Bazley against Temple for masses 2, 1 and 50 and charges −1/2, −1 and 2

In the 3D continuum (ħ = 1), three particles with masses 2, 1 and 50 and charges −1/2, −1 and 2 have
H = p₁²/4 + p₂²/2 + p₃²/100 + 1/(2r₁₂) − 1/r₁₃ − 2/r₂₃.
E is the bottom of the spectrum at zero total momentum.

Final and intermediate bounds are rounded outwards (lower ones down, upper ones up). Gaps come from the printed bounds.

1. Bazley's projection. Dropping p₃²/100 leaves the masses 2 and 1 around a fixed centre. Without 1/(2r₁₂) the ground state is exp(−2r₁₃ − 2r₂₃), at −1 − 2 = −3, and the next level is 3/4 higher. That alone gives E ≥ −3. The bare ground state has ⟨r₁₂⟩ = 35/(16·2) = 35/32, so by Cauchy–Schwarz 1/(2r₁₂) is at least (1/2)/(35/32) times its projector. That lifts this one state and leaves the next level where it is.
E ≥ −3 + min((1/2)/(35/32), 3/4) = −89/35 ≥ −2.5429. It also shows that H's second level is at least −2.25.

2. Unscreened exponents. For ψ = exp(−1.92r₁₃ − 1.96r₂₃),
Hψ/ψ = −2.91768 − 0.0016/r₁₃ − 0.0008/r₂₃ + 1/(2r₁₂) − 0.075264·cos θ, with θ the angle at 3.
1/r₁₃ has mean and standard deviation 1.92, and 1/r₂₃ has 1.96; cos θ has mean 0 and variance 1/3. These are independent. Particle 2's cloud has the potential 1/r − (1.96 + 1/r)e^(−3.92r), and ⟨1/r₁₂²⟩ = ∫k dk/((1 + k²/14.7456)(1 + k²/15.3664))².
⟨1/r₁₂⟩ = 1.92·1.96·(1.92² + 3·1.92·1.96 + 1.96²)/3.88³ ≈ 1.212345
⟨1/r₁₂²⟩ = 2·3.7632²·7.528/0.1552² − 8·3.7632⁴·ln(1.96/1.92)/0.1552³ ≈ 2.508480, so Var(1/r₁₂) ≈ 1.0387
⟨1/(r₁₂r₁₃)⟩ = 1.92²·1.96·5.84/3.88² ≈ 2.802902, so their covariance is about 0.47520
⟨1/(r₁₂r₂₃)⟩ = 1.96²·1.92·5.8/3.88² ≈ 2.841698, so their covariance is about 0.46550
⟨cos θ/r₁₂⟩ = 3.7632²/3.88³ ≈ 0.24245
H's mean is −2.91768 − 0.0016·1.92 − 0.0008·1.96 + (1/2)·1.212345, between −2.3162 and −2.3161, so E ≤ −2.3161. Its variance, about (0.0016·1.92)² + (0.0008·1.96)² + 0.075264²/3 + (1/4)·1.0387 − 0.0016·0.47520 − 0.0008·0.46550 − 0.075264·0.24245, is at most 0.2422.
Temple's inequality, mean − variance/(second level − mean), gives E ≥ −2.3162 − 0.2422/(2.3161 − 2.25) ≥ −5.9804.

3. Screened exponents. For ψ = exp(−1.6r₁₃ − 1.8r₂₃),
Hψ/ψ = −2.318 − 0.168/r₁₃ − 0.164/r₂₃ + 1/(2r₁₂) − 0.0576·cos θ.
1/r₁₃ has mean and standard deviation 1.6, and 1/r₂₃ has 1.8.
⟨1/r₁₂⟩ = 1.6·1.8·(1.6² + 3·1.6·1.8 + 1.8²)/3.4³ ≈ 1.05809
⟨1/r₁₂²⟩ = 2·2.88²·5.8/0.68² − 8·2.88⁴·ln(1.8/1.6)/0.68³ ≈ 1.91203, so Var(1/r₁₂) ≈ 0.79248
⟨1/(r₁₂r₁₃)⟩ = 1.6²·1.8·5.2/3.4² ≈ 2.07280, so their covariance is about 0.37986
⟨1/(r₁₂r₂₃)⟩ = 1.8²·1.6·5/3.4² ≈ 2.24221, so their covariance is about 0.33765
⟨cos θ/r₁₂⟩ = 2.88²/3.4³ ≈ 0.21103
H's mean is −2.318 − 0.168·1.6 − 0.164·1.8 + (1/2)·1.05809, between −2.3530 and −2.3529, so E ≤ −2.3529. Its variance, about (0.168·1.6)² + (0.164·1.8)² + 0.0576²/3 + (1/4)·0.79248 − 0.168·0.37986 − 0.164·0.33765 − 0.0576·0.21103, is at most 0.2273.
Temple's inequality gives E ≥ −2.3530 − 0.2273/(2.3529 − 2.25) ≥ −4.5620.

4. Retuned exponents, aimed at Temple's bound. For ψ = exp(−1.63r₁₃ − 1.89r₂₃),
Hψ/ψ = −2.512565 − 0.1524/r₁₃ − 0.0722/r₂₃ + 1/(2r₁₂) − 0.061614·cos θ.
1/r₁₃ has mean and standard deviation 1.63, and 1/r₂₃ has 1.89.
⟨1/r₁₂⟩ = 1.63·1.89·(1.63² + 3·1.63·1.89 + 1.89²)/3.52³ ≈ 1.0928048
⟨1/r₁₂²⟩ = 2·3.0807²·6.229/0.9152² − 8·3.0807⁴·ln(1.89/1.63)/0.9152³ ≈ 2.0403642, so Var(1/r₁₂) ≈ 0.84614
⟨1/(r₁₂r₁₃)⟩ = 1.63²·1.89·5.41/3.52² ≈ 2.1925472, so their covariance is about 0.41128
⟨1/(r₁₂r₂₃)⟩ = 1.89²·1.63·5.15/3.52² ≈ 2.4200989, so their covariance is about 0.35470
⟨cos θ/r₁₂⟩ = 3.0807²/3.52³ ≈ 0.21761
H's mean is −2.512565 − 0.1524·1.63 − 0.0722·1.89 + (1/2)·1.0928048, between −2.3511 and −2.3510, so E ≤ −2.3510. Its variance, about (0.1524·1.63)² + (0.0722·1.89)² + 0.061614²/3 + (1/4)·0.84614 − 0.1524·0.41128 − 0.0722·0.35470 − 0.061614·0.21761, is at most 0.1915.
Temple's inequality gives E ≥ −2.3511 − 0.1915/(2.3510 − 2.25) ≥ −4.2472.

Result: −2.5429 ≤ E ≤ −2.3529. Relative to the trial state's total binding, 2.3529, the gaps are 27.5% (no repulsion), 8.1% (Bazley), 154% (Temple, unscreened exponents), 93.9% (Temple, screened exponents) and 80.5% (Temple, retuned exponents). A large basis gives −2.3708 (uncertified), 0.1721 above the lower bound and 0.0179 below the upper. By Eckart's inequality, the ground state's weight in exp(−1.6r₁₃ − 1.8r₂₃) is at least (2.3529 − 2.25)/(2.5429 − 2.25) ≥ 0.35.